Free energy of the hard-core lattice gas on the Lieb lattice with two types of bond

The infinite Lieb lattice has sites A, B and C in each cell (x,y). With a bare letter meaning cell 0, the bonds of type 1 are the translates of A–B, A–B(−1,0) and A–C; those of type 2 are the translates of A–C(0,−1). Each site holds n = 0 or 1 particles. The Boltzmann weight has a factor (1 − nᵢnⱼ) for each bond of type 1 and 2^(nᵢnⱼ) for each bond of type 2. Z sums these weights on a box of N sites with free boundaries. Bound p = lim (ln Z)/N, which is −βf per site.

Bounds are rounded outwards (lower ones down, upper ones up). Gaps and percentages come from the printed numbers.

Give the states 0, 1 independent probabilities (1, 0) on A; (1/2, 1/2) on B and C, which breaks no exclusion. Its mean log weight is zero, so its entropy gives p ≥ 0.4620 (Gibbs–Bogoliubov).

Order the sites by y, then x, then letter, and write the weight as a product of one factor W per site, which depends on that site and on a few earlier ones, its shield. Summing over the last site turns its W into a number R(shield), and so on backwards, so each site multiplies Z by between min R and max R. Moving a positive factor from some sites in one W to their translates in another leaves p unchanged, and can make R more even. Each site is numbered 0, and its shield 1, 2, … is the first k of its list, but always includes those before the semicolon, with which it interacts.
A: B(−1,0), C(0,−1); C(1,−1), C(2,−1), C(−1,0), C(3,−1), C(−2,0), C(4,−1), C(−3,0), C(5,−1)
B: A; C(1,−1), C(2,−1), C(3,−1), C(4,−1), C(−1,0), C(5,−1), C(−2,0), C(6,−1), C(−3,0)
C: A; C(−1,0), C(−2,0), B, C(1,−1), C(2,−1), C(−3,0), C(3,−1), C(−4,0), C(4,−1)
States that break an exclusion within the shield cannot occur, and are left out.

With nothing moved, only the sites that interact with site 0 matter.
A: W = (1 − n₀n₁) · 2^(n₀n₂), so R(00) = 2, R(01) = 1 + 2 = 3, R(10) = R(11) = 1.
B: W = (1 − n₀n₁), so R(0) = 2, R(1) = 1.
C: W = (1 − n₀n₁), so R(0) = 2, R(1) = 1.
Hence 1 × 1 × 1 ≤ e^(3p) ≤ 3 × 2 × 2, and 0.000 ≤ p ≤ 0.829.

At k = 1, move factors from 1 of A to 0 of B; 2 of A to 0 of C; 1 of B to 0 of A and 1 of C to 0 of A.
A: W = (1 − n₀n₁) · 2^(n₀n₂) · (24/17)^n₁ · (29/32)^n₂ · (24/41)^n₀ · (10/21)^n₀, so R(00) = 1 + 0.279 = 1.279, R(01) = 0.906 + 0.505 = 1.411, R(10) = 1.412, R(11) = 1.279.
B: W = (1 − n₀n₁) · (17/24)^n₀ · (41/24)^n₁, and R = 1 + 17/24 = 41/24 always.
C: W = (1 − n₀n₁) · (32/29)^n₀ · (21/10)^n₁, so R(0) = 1 + 32/29 = 61/29, R(1) = 21/10.
Hence, rounding outwards, 1.278 × 41/24 × 21/10 ≤ e^(3p) ≤ 1.412 × 41/24 × 61/29, and 0.507 ≤ p ≤ 0.542.

At k = 2, move factors from 1 of A to 0 of B; 2 of A to 0 of C; 1 of B to 0 of A; 2 of B to 0 of C; 1 of C to 0 of A and 1,2 of A to 0,2 of B.
A: W = (1 − n₀n₁) · 2^(n₀n₂) · (33/26)^n₁ · (33/40)^(−n₁n₂ + n₂) · (25/43)^n₀ · (6/13)^n₀, so R(00) = 1 + 0.268 = 1.268, R(01) = 0.825 + 0.443 = 1.268, R(10) = R(11) = 1.269.
B: W = (1 − n₀n₁) · (26/33)^n₀ · (43/25)^n₁ · (51/49)^n₂ · (33/40)^(n₀n₂), so R(00) = 1 + 0.788 = 1.788, R(01) = 1.0408 + 0.6765 ≈ 1.717, R(10) = 1.720, R(11) = 1.790.
C: W = (1 − n₀n₁) · (40/33)^n₀ · (49/51)^n₀ · (13/6)^n₁, so R(00) = R(01) = 1 + 1.165 = 2.165, R(10) = R(11) = 2.167.
Hence, rounding outwards, 1.267 × 1.717 × 2.164 ≤ e^(3p) ≤ 1.270 × 1.791 × 2.167, and 0.516 ≤ p ≤ 0.532.

At k = 3, move factors from 1 of A to 0 of B; 2 of A to 0 of C; 1 of B to 0 of A; 2 of B to 0 of C; 1 of C to 0 of A; 1,2 of A to 0,2 of B and 1,2 of B to 0,3 of A.
A: W = (1 − n₀n₁) · 2^(n₀n₂) · (35/27)^n₁ · (19/23)^n₂ · (13/23)^n₀ · (23/49)^n₀ · (46/39)^(n₁n₂) · (15/14)^(n₀n₃), so R(000) = 1 + 0.2653 = 1.2653, R(001) = 1 + 0.2843 = 1.2843, R(010) = 0.8261 + 0.4383 = 1.2644, R(011) = 0.8261 + 0.4696 = 1.2957, R(100) = R(101) = 1.2963, R(110) = R(111) = 1.2631.
B: W = (1 − n₀n₁) · (27/35)^n₀ · (23/13)^n₁ · (15/14)^(−n₁n₂ + n₂) · (39/46)^(n₀n₂), so R(000) = R(001) = 1 + 0.7714 = 1.7714, R(010) = R(011) = 1.0714 + 0.7008 = 1.7722, and otherwise R = 1.7692.
C: W = (1 − n₀n₁) · (23/19)^n₀ · (14/15)^n₀ · (49/23)^n₁, so R(100) = R(101) = R(110) = R(111) = 49/23, and otherwise R = 607/285.
Hence, rounding outwards, 1.2630 × 1.7692 × 607/285 ≤ e^(3p) ≤ 1.2963 × 1.7722 × 49/23, and 0.5200 ≤ p ≤ 0.5294.

Next, arbitrary moved factors are optimized for each side separately, the lower one by a local search. The upper bound is then the Markov entropy decomposition, which replaces the entropy per site by that of a site given its shield. Gaps are relative to Δ ≈ 0.524, the midpoint of the best bounds.
k | shield states | p ≥ | p ≤ | gap/Δ | time
1 | 8 | 0.511 | 0.534 | 4.4% | 0.1 s
2 | 12 | 0.5222 | 0.5273 | 0.97% | 0.1 s
3 | 24 | 0.52399 | 0.52480 | 0.15% | 0.1 s
4 | 44 | 0.52417 | 0.52453 | 0.069% | 0.1 s
6 | 176 | 0.524349 | 0.524397 | 0.0092% | 0.3 s
8 | 704 | 0.5243717 | 0.5243773 | 0.0011% | 1 s
10 | 2,816 | 0.52437430 | 0.52437495 | 0.00012% | 29 s

Adding C(1,−1) for A, C(2,−1) for B and C(−2,0) for C at k = 3 divides the gap by 6.3, while adding C(2,−1) for A, C(3,−1) for B and B for C at k = 4 removes 56% of it. The Bethe approximation, 0.524361, lies 0.0025% of Δ below the best lower bound. At k = 6, the upper bound is 0.829 with nothing moved, 0.53376 with one-site factors, 0.524671 with pairs, 0.524403 with triples and 0.524397 with four-site factors, as with all factors.

The local distribution that attains the k = 10 upper bound has, uncertified, ⟨nᵢnⱼ⟩ = 0.105 on type 2 and ⟨nᵢ⟩ = 0.320, against 0 and 0.333 in the product state. With an added weight w^(nᵢ) for each site, w = 500/501 gives p ≤ 0.52373544 and w = 501/500 gives p ≤ 0.52501496. As p is convex in ln w, with slope ⟨nᵢ⟩, chords to p ≥ 0.52437430 prove 0.31974 ≤ ⟨nᵢ⟩ ≤ 0.32066, averaged over sites.